Closing an energy window from both sides: 7 electrons in 6 orbitals of BS at 1.60 Å

BS, with its nuclei 1.60 Å apart along z. We keep 7 electrons in 6 atom-centred combinations of ROHF/cc-pVDZ orbitals of the doublet, and freeze the other 14. They are 1 = sp(S), 2 = px(B), 3 = px(S), 4 = py(B), 5 = py(S), 6 = sp(B).

H = Σ h_pq E_pq + ½ Σ (pq|rs)(E_pq E_rs − δ_qr E_ps), where E_pq = a_p†a_q + b_p†b_q, and a and b annihilate up and down electrons. Our bounds are for this finite model, defined by these rounded integrals, with h_pq = h_qp, (pq|rs) = (qp|rs) = (rs|pq) and all others zero. All energies are in millihartree.
h11 = −2952, h22 = −2046, h33 = −2637, h44 = −2046, h55 = −2637, h66 = −2033, h16 = 92, h23 = −115, h45 = −115
(11|11) = 575, (11|22) = 236, (11|33) = 463, (11|44) = 236, (11|55) = 463, (11|66) = 210, (22|22) = 500, (22|33) = 280, (22|44) = 448, (22|55) = 272, (22|66) = 450, (33|33) = 489, (33|44) = 272, (33|55) = 434, (33|66) = 243, (44|44) = 500, (44|55) = 280, (44|66) = 450, (55|55) = 489, (55|66) = 243, (66|66) = 544
(12|12) = 3, (13|13) = 80, (14|14) = 3, (15|15) = 80, (16|16) = 2, (23|23) = 6, (24|24) = 26, (25|25) = 1, (26|26) = 55, (34|34) = 1, (35|35) = 28, (36|36) = 5, (45|45) = 6, (46|46) = 55, (56|56) = 5
(11|16) = −4, (11|23) = −9, (11|45) = −9, (22|16) = −1, (22|23) = −2, (22|45) = −2, (33|16) = −11, (33|23) = 3, (33|45) = 2, (44|16) = −1, (44|23) = −2, (44|45) = −2, (55|16) = −11, (55|23) = 2, (55|45) = 3, (66|16) = 5, (66|23) = −12, (66|45) = −12
(12|13) = −10, (12|26) = −4, (12|36) = 2, (13|26) = 5, (13|36) = −11, (14|15) = −10, (14|46) = −4, (14|56) = 2, (15|46) = 5, (15|56) = −11, (16|23) = −1, (16|45) = −1, (23|45) = 4, (24|35) = 4, (25|34) = 1, (26|36) = −9, (46|56) = −9

We want a narrow window on the energy E of the lowest doublet. Is the lower bound or the trial state more at fault? The variational 2-RDM (two-electron reduced density matrix) lower bound, or bootstrap, is a semidefinite program. Its unknowns are the one- and two-body moments (expectation values), and it minimizes ⟨H⟩ under conditions that the true state meets. The moments that it finds, the minimizer, need not be those of any state. They can be taken real, and averaged over spin rotations and the changes of orbitals' signs that leave H unchanged. For an open shell, averaging over rotations makes the program smaller but the bound weaker. We start with the sum rules ⟨N⟩ = 7, ⟨E_pq N⟩ = 7⟨E_pq⟩ and ⟨S²⟩ = ¾, and with ⟨O†O⟩ ≥ 0 for every O that removes two electrons (the P condition), adds two (Q) or moves one (G). At each step we try further conditions, going on to larger ones, up to a limit, if none gains much. We shortlist them by their results, and from that list keep the cheapest that gains at least half as much as the best. We then try some larger trial states, and take the smallest that would gain more than that condition did. As if full CI were out of reach, we allow at most 178 coefficients.

For orbital 1, say, α1 = a1†a1, β1 = b1†b1, α1′ = 1 − α1, n1 = E11, q1 = n1 − 1, S1 is its spin, and s1 projects on single occupation. A configuration lists the number of electrons in each orbital. The upper bound comes from a cheap configuration-interaction (CI) trial state, here CI with a fixed number of electrons in each group of orbitals (3 in {1,6}, 2 in {2,3}, 2 in {4,5}), at −10935.553. Its main configurations, with their weights rounded down, are 202111 28.2%, 211021 28.2%, 211111 17.7%, 202021 16.6%, 202201 2.7%, 220021 2.7%. We pair the orbitals whose charges are most anticorrelated in the minimizer, and later add configurations in order of their gains in perturbation theory. Numbers are computed in floating point unless they are called proved. Proved bounds are rounded outwards. Unproved energies and gains can be off by 1 in their last digit, as we round them so that they add up. Working uses the printed numbers, an expectation value given without working uses the unrounded moments, and a 0 may be a small number rounded.

Step 1. P, Q and G give −10942.325, which leaves a gap of 6.772. We show a few of the moments, rounded, in units of 10⁻⁴. We mostly pick ones that differ a lot from the trial state's, or that a test below depends on.
moment | meaning | trial state | minimizer
S2·S6 | spin correlation of px(B) and sp(B) | 529 | 695
S3·S6 | spin correlation of px(S) and sp(B) | −624 | −717
S4·S5 | spin correlation of py(B) and py(S) | −3456 | −3546
S4·S6 | spin correlation of py(B) and sp(B) | 529 | 695
S5·S6 | spin correlation of py(S) and sp(B) | −624 | −717
E31² | a pair from sp(S) to px(S) | 0 | −97
E51² | a pair from sp(S) to py(S) | 0 | −97
Against the trial state, the minimizer changes the terms of H that move no electrons by −1.81. Among the others, it saves most on moving a pair from sp(S) to px(S) (−0.77), then a pair from sp(S) to py(S) (−0.77), then a pair from px(B) to sp(B) (−0.60).

Erdahl's T1 condition is ⟨O†O + OO†⟩ ≥ 0 for any sum O of products of three annihilators. The three-body terms cancel. T2 is like T1, but for products of a creator followed by two annihilators. The negative eigenvalues of the whole T1 matrix, over spin orbitals, add up to −1196 in those units, with most weight on products of the orbitals 236 (18%), 456 (18%), 256 (9%) and 346 (9%). Those of T2 add up to −4267, led by 2†26 (6%), 4†46 (6%), 2†23 (5%) and 4†45 (5%).

To find the numbered tests, we scan thousands of simple inequalities at the minimizer, and pick a few that it breaks, favouring short ones with a large estimated gain.

(1) W = 5 S4·S5 − 3 S4·S6 vanishes unless py(B) has an unpaired electron. If only orbital 5 has one too, W ≥ −15/4, and if only 6 has, W ≥ −¾. If both have, W is ½ in the quartet and −4 or 3 in the doublets. So W ≥ −4 s4.
⟨4 s4 + 5 S4·S5 − 3 S4·S6⟩ = 4(4799) + 5(−3546) − 3(695) = −619, which is impossible. The trial state gives 132. Mixing in 619/751 ≈ 82% of the trial state would repair it, so alone it can close at most that much of the gap.

(2) This tests the spins and occupations of py(B), py(S) and sp(B) with the T1 operators u = a4a5b6 and v = a4b5a6, writing (u,v) for ⟨u†v + vu†⟩.
(u,u) = ⟨α4α5β6 + α4′α5′β6′⟩ = ⟨1 − α4 − α5 − β6 + α4α5 + α4β6 + α5β6⟩ = 10000 − 2796 − 7206 − 5114 + 30 + 1178 + 3937 = 29
(v,v) = ⟨α4β5α6 + α4′β5′α6′⟩ = ⟨1 − α4 − β5 − α6 + α4β5 + α4α6 + β5α6⟩ = 10000 − 2796 − 7206 − 5114 + 2394 + 1642 + 3937 = 2857
(u,v) = ⟨−a5†b6†b5a6⟩ = −478
For O = 6u + v, (O,O) = 36(29) + 2857 + 12(−478) = −1835, which is impossible. The trial state gives 149.

Three sets in braces give the orbitals for each of O's three factors.
A condition's cost is its number of Lagrange multipliers: one for an equation or inequality, and r(r + 1)/2 for each spin block with r rows, which makes 2034 for P, Q and G. Its least eigenvalue is that of its matrix at the current minimizer, in the moments' units, with a row for each distinct product of operators. Its gain is the rise in the bound when we add it and solve again.
To search for good orbitals for a type of condition, we estimate the gains of many choices, solve with up to three of the most promising, and list the best. Other candidates may just take the orbitals of a numbered test. In all we solve with 7 conditions, and list 6.
condition | cost | least eigenvalue | gain
(1) alone | 1 | – | 0.412
(2) with any coefficients | 3 | −51 | 0.572
T1 on {4}{5}{6} | 4 | −102 | 0.583
T2 on {6}†{2,4}{3,5} | 46 | −91 | 1.547
T1 on {6}{2,4}{3,5} | 46 | −106 | 1.955
(1) for every choice of orbitals | 120 | – | 0.895
We keep T1 on {6}{2,4}{3,5}, and the gap falls to 4.817.

We can also lower the upper bound. The trial state has 34 coefficients, one for each spin-adapted configuration, and we try some with more.
trial state | coefficients | fall in energy
the same CI with 022021, 002221, 122020 and 102220 added | 38 | 0.965
the same CI with 022021, 002221, 122020, 102220, 022111, 011221, 222001 and 200221 added | 44 | 1.403
CI with at most one singly occupied orbital | 60 | −244.414
CISD (up to two electrons moved from 202111) | 132 | −19.029
The condition gained more, so the trial state stays.

Step 2.
moment | meaning | trial state | minimizer
q4q6 | excess electrons in py(B) times excess electrons in sp(B) | −118 | −164
S2·S4 | spin correlation of px(B) and py(B) | 128 | 186
S2·S5 | spin correlation of px(B) and py(S) | −139 | −176
E61 | an electron from sp(S) to sp(B) | −1335 | −1396
E54q6 | an electron from py(B) to py(S), times excess electrons in sp(B) | 147 | 257

The negative eigenvalues of T1 add up to −719, led by 266 (9%), 466 (9%), 236 (9%) and 456 (9%). Those of T2 add up to −2293, led by 2†26 (4%), 4†46 (4%), 2†46 (3%) and 4†26 (3%).

(3) This tests the amplitude for moving an electron from py(B) to py(S) with the T1 operators u = a4a6b6 and v = a5a6b6.
(u,u) = ⟨α4α6β6 + α4′α6′β6′⟩ = ⟨1 − α4 − α6 − β6 + α4α6 + α4β6 + α6β6⟩ = 28
(v,v) = ⟨α5α6β6 + α5′α6′β6′⟩ = ⟨1 − α5 − α6 − β6 + α5α6 + α5β6 + α6β6⟩ = 184
(u,v) = ⟨−a5†a4 + a5†a4α6 + a5†a4β6⟩ = 129
For O = 2u − v, (O,O) = 4(28) + 184 − 4(129) = −220, which is impossible. The trial state gives 12.8.

T2′ extends T2 by letting each of its two squares add its own single annihilators, on any of the same orbitals, to O. Braces limit O to some orbitals. We can ask that a few orbitals have a positive reduced density matrix, with only the electron numbers and spins that the other orbitals can complete. Its higher moments are new unknowns, shared with any other condition on those orbitals. A density matrix has a row for each allowed state. Higher moments are chosen to make the least eigenvalue as large as possible, even where kept conditions share them.
We solve with 30 conditions, and list 9. From a long list like this one we also drop some at random, but never the best of all.
condition | cost | least eigenvalue | gain
T1 on {6}{6}{4,5} | 3 | −44 | 0.234
T1 on {4,5,6} | 37 | −47 | 0.401
T2 on {6}†{2,4}{3,5} | 46 | 8.4 | 0.000
T2′ on {1,6} | 81 | −5.5 | 0.050
T1 on {6}{2,3,4,5}{2,3,4,5,6} | 231 | −44 | 1.011
T2′ on {4,5,6} | 606 | −48 | 0.319
density matrix of {1,2,3,6} | 846 | −1.6 | 1.200
T1 on {2,3,4,5,6} | 875 | −53 | 1.095
T2′ on {1,2,3,4,5}†{6}{2,3,4,5,6} | 1863 | −51 | 0.907
The last addition has cut the gain of T2 on {6}†{2,4}{3,5} from 1.547 to 0.000. We keep T1 on {6}{2,3,4,5}{2,3,4,5,6}, and the gap falls to 3.806.

trial state | coefficients | fall in energy
the same CI with 022021, 002221, 122020 and 102220 added | 38 | 0.965
the same CI with 022021, 002221, 122020, 102220, 022111, 011221, 222001 and 200221 added | 44 | 1.403
multireference CISD (up to two electrons moved from 202111 or 211021) | 166 | 0.982
We move to the same CI with 022021, 002221, 122020, 102220, 022111, 011221, 222001 and 200221 added, at −10936.956, and the gap falls to 2.403.

Step 3.
moment | meaning | trial state | minimizer
S2·S4 | spin correlation of px(B) and py(B) | 128 | 174
S2·S5 | spin correlation of px(B) and py(S) | −138 | −182
S3·S4 | spin correlation of px(S) and py(B) | −138 | −182
E61 | an electron from sp(S) to sp(B) | −1349 | −1425
E62² | a pair from px(B) to sp(B) | −20 | −80
Against the trial state, the minimizer changes the terms of H that move no electrons by −0.26. Among the others, it saves most on moving an electron from sp(S) to sp(B) (−1.15).

The negative eigenvalues of T1 add up to −222, led by 366 (12%), 566 (12%), 166 (8%) and 124 (8%). Those of T2 add up to −844, led by 2†66 (4%), 4†66 (4%), 1†12 (4%) and 1†14 (4%).

We solve with 8 conditions, and list 5.
condition | cost | least eigenvalue | gain
T2 on {1,5,6}†{1,6}{1,4,5,6} | 786 | −16 | 0.200
density matrix of {1,2,3,6} | 846 | −0.58 | 0.562
T1 on {1,2,3,4,6} | 875 | −14 | 0.175
density matrices of {1,2,3,6} and {1,2,4,6} | 1692 | −0.59 | 0.870
all of T1 | 2695 | −17 | 0.646
We keep the density matrix of {1,2,3,6}, and the gap falls to 1.841.

trial state | coefficients | fall in energy
the same CI with 122110, 111220, 022201 and 020221 added | 50 | 0.234
the same CI with 122110, 111220, 022201, 020221, 122200, 120220, 122002 and 100222 added | 54 | 0.253
The condition gained more, so the trial state stays.

Step 4.
moment | meaning | trial state | minimizer
s4 | py(B) singly occupied | 4735 | 4796
S2·S4 | spin correlation of px(B) and py(B) | 128 | 174
S3·S4 | spin correlation of px(S) and py(B) | −138 | −183
E61 | an electron from sp(S) to sp(B) | −1349 | −1392
E64² | a pair from py(B) to sp(B) | −20 | −99

The negative eigenvalues of T1 add up to −237, led by 445 (10%), 266 (10%), 466 (10%) and 366 (10%). Those of T2 add up to −686, led by 6†45 (9%), 5†66 (6%), 4†66 (5%) and 4†46 (5%).

(4) This tests the amplitude for moving an electron from py(B) to py(S) with the T1 operators u = a4b4a5, v = a4a6b6 and w = a5a6b6.
(u,u) = ⟨α4β4α5 + α4′β4′α5′⟩ = ⟨1 − α4 − β4 − α5 + α4β4 + α4α5 + β4α5⟩ = 11
(v,v) = ⟨α4α6β6 + α4′α6′β6′⟩ = ⟨1 − α4 − α6 − β6 + α4α6 + α4β6 + α6β6⟩ = 41
(w,w) = ⟨α5α6β6 + α5′α6′β6′⟩ = ⟨1 − α5 − α6 − β6 + α5α6 + α5β6 + α6β6⟩ = 179
(u,v) = ⟨−a6†b6†b4a5⟩ = 1
(u,w) = ⟨a6†b6†b4a4⟩ = −50
(v,w) = ⟨−a5†a4 + a5†a4α6 + a5†a4β6⟩ = 86
For O = 3u − 3v + 2w, (O,O) = 9(11) + 9(41) + 4(179) − 18(1) + 12(−50) − 12(86) = −466, which is impossible. The trial state gives 142.

Doublet or quartet limits O to that spin. Three-positivity is ⟨O†O⟩ ≥ 0 for every O with terms of degree one and three, with the three-body moments as new unknowns.
We solve with 15 conditions, and list 9.
condition | cost | least eigenvalue | gain
(4) with any coefficients | 6 | −21 | 0.046
(4) for every choice of orbitals | 120 | – | 0.041
T2 on {1,4,5,6}†{4,5,6}{4,5,6} | 744 | −39 | 0.133
three-positivity on {4,5,6} | 1094 | −17 | 0.098
density matrices of {1,2,4,6} and {1,4,5,6} | 1692 | −1.1 | 0.517
density matrices of {1,2,3,6} and {1,2,4,6} | 1692 | −0.43 | 0.308
all of T1 | 2695 | −28 | 0.304
quartet T2 on {2,3,4,5,6}†{1,3,4,5,6}{2,3,4,5,6} | 2850 | −12 | 0.167
T2′ on {1,4,5,6} | 2928 | −49 | 0.248
We keep the density matrices of {1,2,4,6} and {1,4,5,6}, and the gap falls to 1.324.

trial state | coefficients | fall in energy
the same CI with 122110, 111220, 022201 and 020221 added | 50 | 0.234
the same CI with 122110, 111220, 022201, 020221, 122200, 120220, 122002 and 100222 added | 54 | 0.253
The condition gained more, so the trial state stays.

We stop here, at our limit of four steps.

These four additions cost 2815. Leaving out each addition in turn would lose 0.000, 0.043, 0.209 and 0.517. So T1 on {6}{2,4}{3,5} could now be dropped. For comparison, with the last trial state, P, Q and G would leave 1.757 with all of T1 at a cost of 2695, or 0.955 with all of T2′ at a cost of 30201.

For the member of the multiplet with Sz = S, which S₊ annihilates, instead of the average over rotations, P, Q and G alone would cost 5772 and leave an energy gap of 1.883.

For the conditions that we kept, the Lagrange multipliers write H as a constant plus terms with nonnegative expectation values (a sum-of-squares certificate, too long to print). Rounding them and the trial state, checking in exact arithmetic and rounding the result outwards proves −10938.280 ≤ E ≤ −10936.956.
Evaluating the certificate in the trial state shows where the remaining gap is, rounded so as to add up: 0.049 in P, 0.045 in Q, 0.866 in G, 0.109 in T1 on {6}{2,3,4,5}{2,3,4,5,6}, 0.058 in the density matrix of {1,2,3,6} and 0.197 in the density matrices of {1,2,4,6} and {1,4,5,6}. The other condition has under 0.001. Full CI, which is affordable here, gives −10937.209, so 0.253 of the gap is the trial state's own error.